A local average in the lattice gas with at most two particles to a bond on the kagome lattice

The infinite kagome lattice has sites A, B and C in each cell (x,y). The bonds are A–B, A–B(−1,0), A–C, A–C(0,−1), B–C, B–C(1,−1) and their translates, where a bare letter means cell 0. Each site holds n = 0 to 2 particles, and cᵢⱼ is 1 if nᵢ + nⱼ > 2 and otherwise 0. The Boltzmann weight has a factor (1 − cᵢⱼ) for each bond and (1/2)^nᵢ for each site. Bound ⟨nᵢ⟩ on site C, averaged over the lattice's symmetries, in any periodic Gibbs state.

Bounds are rounded outwards (lower ones down, upper ones up), and the gaps between them come from the printed numbers.

Averaging over lattice symmetries keeps a state Gibbs. In a Gibbs state any finite set of free sites has Boltzmann probabilities given its boundary (the Dobrushin–Lanford–Ruelle equations), but the boundary's distribution is unknown. So any quantity's average lies between its least and greatest conditional mean, and terms that average to zero by symmetry may be added to it first. The tables give these conditional means, with one boundary state for each distinct row of means, and in each ⟨X⟩ is the wanted average. Boundary states that break an exclusion, or leave the free sites no allowed state, cannot occur and are left out.

Let site 0 = A be free, with the boundary 1 = B, 2 = B(−1,0), 3 = C, 4 = C(0,−1). Take X = n₀, Y = n₀², V = (n₁² + n₂² + n₃² + n₄²)/4 and W = (n₁ + n₂ + n₃ + n₄)/4. By symmetry ⟨Y⟩ = ⟨V⟩ and ⟨X⟩ = ⟨W⟩.
boundary | odds 0:1:2 | X | Y | V | W | X − (2/3)(Y − V) + (2/3)(X − W) | X − (7/24)(Y − V) + (1/6)(X − W)
0000 | 4:2:1 | 4/7 | 6/7 | 0 | 0 | 0.381 | 5/12
0001 | 2:1:0 | 1/3 | 1/3 | 1/4 | 1/4 | 1/3 | 0.323
0002 | 1:0:0 | 0 | 0 | 1 | 1/2 | 1/3 | 0.208
0011 | 2:1:0 | 1/3 | 1/3 | 1/2 | 1/2 | 1/3 | 0.354
0012 | 1:0:0 | 0 | 0 | 5/4 | 3/4 | 1/3 | 0.240
0022 | 1:0:0 | 0 | 0 | 2 | 1 | 0.667 | 5/12
0111 | 2:1:0 | 1/3 | 1/3 | 3/4 | 3/4 | 1/3 | 0.385
0121 | 1:0:0 | 0 | 0 | 3/2 | 1 | 1/3 | 0.271
1111 | 2:1:0 | 1/3 | 1/3 | 1 | 1 | 1/3 | 5/12
X − (2/3)(Y − V) + (2/3)(X − W) is least at 0001, 0002 and five other rows, so ⟨X⟩ ≥ 1/3. X − (7/24)(Y − V) + (1/6)(X − W) is greatest at 0000, 0022 and 1111, so ⟨X⟩ ≤ 5/12.

Let sites 0 = B(−1,0) and 1 = A be free, with the boundary 2 = A(−1,0), 3 = C(−1,0), 4 = C(0,−1), 5 = B, 6 = C. Take X = (n₀ + n₁)/2, Y = (n₀² + n₁²)/2, V = (n₂² + n₃² + n₄² + n₅² + n₆²)/5 and W = (n₂ + n₃ + n₄ + n₅ + n₆)/5. By symmetry ⟨Y⟩ = ⟨V⟩ and ⟨X⟩ = ⟨W⟩.
boundary | odds 00:01:02:10:11:20 | X | Y | V | W | X − (18/23)(Y − V) + (18/23)(X − W) | X − (20/81)(Y − V) + (7/39)(X − W)
00000 | 4:2:1:2:1:1 | 5/11 | 7/11 | 0 | 0 | 79/253 | 0.379004
00001 | 4:2:0:2:1:1 | 2/5 | 1/2 | 1/5 | 1/5 | 0.322 | 0.362
00002 | 4:0:0:2:0:1 | 2/7 | 3/7 | 4/5 | 2/5 | 0.487 | 0.357
00011 | 4:2:0:2:1:1 | 2/5 | 1/2 | 2/5 | 2/5 | 0.322 | 0.375
00100 | 4:2:0:2:1:0 | 1/3 | 1/3 | 1/5 | 1/5 | 0.333 | 0.324
00101 | 4:2:0:2:1:0 | 1/3 | 1/3 | 2/5 | 2/5 | 0.333 | 0.338
00102 | 2:0:0:1:0:0 | 1/6 | 1/6 | 1 | 3/5 | 0.480 | 0.295
00111 | 4:2:0:2:1:0 | 1/3 | 1/3 | 3/5 | 3/5 | 0.333 | 0.351
00200 | 1:0:0:0:0:0 | 0 | 0 | 4/5 | 2/5 | 0.313 | 0.126
00201 | 1:0:0:0:0:0 | 0 | 0 | 1 | 3/5 | 0.313 | 0.139
00202 | 1:0:0:0:0:0 | 0 | 0 | 8/5 | 4/5 | 0.626 | 0.251
00211 | 1:0:0:0:0:0 | 0 | 0 | 6/5 | 4/5 | 0.313 | 0.153
01102 | 2:0:0:1:0:0 | 1/6 | 1/6 | 6/5 | 4/5 | 0.480 | 0.308
01111 | 4:2:0:2:1:0 | 1/3 | 1/3 | 4/5 | 4/5 | 0.333 | 0.365
01202 | 1:0:0:0:0:0 | 0 | 0 | 9/5 | 1 | 0.626 | 0.265
01211 | 1:0:0:0:0:0 | 0 | 0 | 7/5 | 1 | 0.313 | 0.166
02111 | 2:1:0:0:0:0 | 1/6 | 1/6 | 7/5 | 1 | 0.480 | 0.322
02202 | 1:0:0:0:0:0 | 0 | 0 | 12/5 | 6/5 | 0.939 | 0.377
02211 | 1:0:0:0:0:0 | 0 | 0 | 2 | 6/5 | 0.626 | 0.278
11111 | 4:2:0:2:1:0 | 1/3 | 1/3 | 1 | 1 | 0.333 | 0.378
11211 | 1:0:0:0:0:0 | 0 | 0 | 8/5 | 6/5 | 0.313 | 0.180
X − (18/23)(Y − V) + (18/23)(X − W) is least at 00000, so ⟨X⟩ ≥ 79/253. X − (20/81)(Y − V) + (7/39)(X − W) is greatest at 00000, so ⟨X⟩ ≤ 0.3791.

Using every such identity gives a linear program for the boundary states' probabilities. Each row below adds one set of free sites, which replaces any that it contains. Gaps are relative to |⟨nᵢ⟩|, which is 0.346 at the last row's midpoint.
region added | unknowns | ⟨nᵢ⟩ ≥ | ⟨nᵢ⟩ ≤ | gap | time
each single site | 13 | 0.333 | 0.394 | 18% | <0.01 s
B(−1,0), A | 63 | 0.3427 | 0.3489 | 1.8% | 0.01 s
C(0,−1), B(−1,0), A | 44 | 0.3427 | 0.3470 | 1.2% | 0.01 s
A, B, A(1,0) | 215 | 0.3439 | 0.3470 | 0.90% | 0.07 s
B(0,−1), C(0,−1), A(1,−1), A | 656 | 0.3456 | 0.3470 | 0.40% | 2 s
B(0,−1), C(0,−1), A(1,−1), A, B | 809 | 0.3456 | 0.3470 | 0.40% | 2 s
B(0,−1), C(0,−1), A(1,−1), C(1,−1), A, B | 307 | 0.3456 | 0.3470 | 0.40% | 0.3 s

In row 4, the range is [0.0000, 0.5715] from one region and its own symmetries alone, [0.3409, 0.3546] with identities between single sites and [0.3433, 0.3479] with those between pairs. The largest shifts, in total variation, that each neighbour alone can cause in a site's distribution sum to as much as 4×3/7 ≈ 1.71, so Dobrushin's criterion does not apply. With the weight (1/2)^(nᵢ) changed to w^(nᵢ), row 4 gives [0.1844, 0.1848] at w = 1/5, [0.2685, 0.2699] at w = 1/3, [0.4002, 0.4060] at w = 2/3 and [0.4373, 0.4449] at w = 4/5.